Magnetization steps of spins 1/2 on a centred cube with capped faces and no cube edges

All 15 sites have spin s = 1/2. H = Σ J Sᵢ·Sⱼ over 32 bonds:
J = 1 on 1–9, 1–11, 1–13, 1–15, 2–10, 2–11, 2–13, 2–15, 3–9, 3–12, 3–13, 3–15, 4–10, 4–12, 4–13, 4–15, 5–9, 5–11, 5–14, 5–15, 6–10, 6–11, 6–14, 6–15, 7–9, 7–12, 7–14, 7–15, 8–10, 8–12, 8–14, 8–15
Bound the lowest energy E(S) of each total spin. With M the total Sᶻ, which M are provably the ground state's in H − hM?

Bounds on E(S) are rounded outwards (lower ones down, upper ones up). Gaps, steps and percentages come from the printed numbers.

The polarized state has E(15/2) = 32×0.25 = 8. A magnon Σ uᵢS⁻ᵢ lowers this by ε if εuᵢ = Σⱼ J sⱼ(uᵢ − uⱼ). Here Σⱼ J sⱼ is 2 on {1…14} and 4 on {15}, which leads to ε(ε − 1)³(ε − 2)⁶(ε − 3)⁴(ε − 5) = 0. The largest ε is 5. Magnons are bosons whose hard cores and SᶻSᶻ repulsion (J > 0) only raise the energy, so E(15/2 − k) ≥ 8 − 5k, and ε is the saturation field. A mode with this ε has u = 3 on {1…8}, −2 on {9…14} and −12 on {15}.

For S = 5/2, split H − 2M into solvable pieces and their symmetry images, whose minima add up to a lower bound. S(A) sums the spins on the sites A, and a ⊗ b → c gives the sizes of two spins and of their sum. M′ is a piece's own M:
  (1/2) S₁₅·S(1…8) is least at 1/2 ⊗ 4 → 7/2: (1/2)×(−5/2) = −5/4
  (5/12) S(1,2)·S(11,13) − (5/12)M′ is least at 1 ⊗ 1 → 0: (5/12)×(−2) − (5/12)×0 = −5/6 [12 images]
  (1/18) S(9,15)·S(1,3,5) − (1/12)M′ is least at 1 ⊗ 3/2 → 1/2: (1/18)×(−5/2) − (1/12)×(1/2) = −13/72 [24 images]
Bonds in several pieces get their full J: 2×5/12 + 3×1/18 = 1 on 1–9; 1/2 + 9×1/18 = 1 on 1–15 (and bonds equivalent by symmetry). The pieces' fields total 3×5/12 + 9×1/12 = 2 on 1…8; 4×5/12 + 4×1/12 = 2 on 9…14; 24×1/12 = 2 on 15. The sum is −5/4 − 12×5/6 − 24×13/72 = −187/12, so at M = S, E(S) ≥ −187/12 + 2S.

A moment bound minimizes ⟨H⟩ requiring only ⟨O†O⟩ ≥ 0 for spin polynomials O of a given degree (at degree 3, scalars and vectors on connected sites), and that S² acts as S(S+1) in the moments used. From degree 2 it also uses two facts about a sector's lowest state: ⟨[H, Sᵢ·Sⱼ×Sₖ]⟩ = 0, and ⟨[O, [H, O]]⟩ ≥ 0 for O = Σ c Sᵢ·Sⱼ. At S = 5/2 the sizes are 9 (<0.1 s), 140 (0.2 s) and 843 (1 s) moments. Certified bounds on E(S), with the pieces retuned for each S:
S | multiplets | magnons ≥ | pieces ≥ | degree 1 ≥ | degree 2 ≥ | degree 3 ≥ | trial ≤
13/2 | 14 | 3.000 | 2.956 | −11.052 | 2.999 | 2.999 | 3.000
11/2 | 90 | −2.000 | −1.500 | −14.579 | −0.688 | −0.645 | −0.641
9/2 | 350 | −7.000 | −5.215 | −17.550 | −3.901 | −3.830 | −3.800
7/2 | 910 | −12.000 | −8.584 | −19.974 | −6.558 | −6.481 | −6.438
5/2 | 1638 | −17.000 | −10.584 | −21.855 | −8.629 | −8.563 | −8.518
3/2 | 2002 | −22.000 | −11.500 | −23.196 | −10.103 | −10.052 | −10.015
1/2 | 1430 | −27.000 | −11.500 | −24.001 | −10.961 | −10.932 | −10.925

Relative to the spectrum's width, about 8 + 10.925 = 18.925, the worst gaps to the trial energies are 85% for magnons (at S = 1/2), 11% for pieces (at S = 7/2), 74% for degree 1 (at S = 13/2), 0.63% for degree 2 (at S = 7/2) and 0.24% for degree 3 (at S = 5/2).

M = S is lowest wherever its trial energy − hS is below the lower bound − hS′ of every other spin S′. That proves these steps below saturation:
  M = 1/2 between h = 0 and −10.052 + 10.925 = 0.873
  M = 3/2 between h = −10.015 + 10.932 = 0.917 and −8.563 + 10.015 = 1.452
  M = 5/2 between h = −8.518 + 10.052 = 1.534 and −6.481 + 8.518 = 2.037
  M = 7/2 between h = −6.438 + 8.563 = 2.125 and −3.83 + 6.438 = 2.608
  M = 9/2 between h = −3.8 + 6.481 = 2.681 and −0.645 + 3.8 = 3.155
  M = 11/2 between h = −0.641 + 3.83 = 3.189 and 3 + 0.641 = 3.641
  M = 13/2 between h = 3 + 0.645 = 3.645 and 8 − 3 = 5
The widest of these, at 13/15 of the full M, spans 27% of the saturation field. The graph is bipartite, so Lieb–Mattis gives S = 1/2 at h = 0 without any numerics.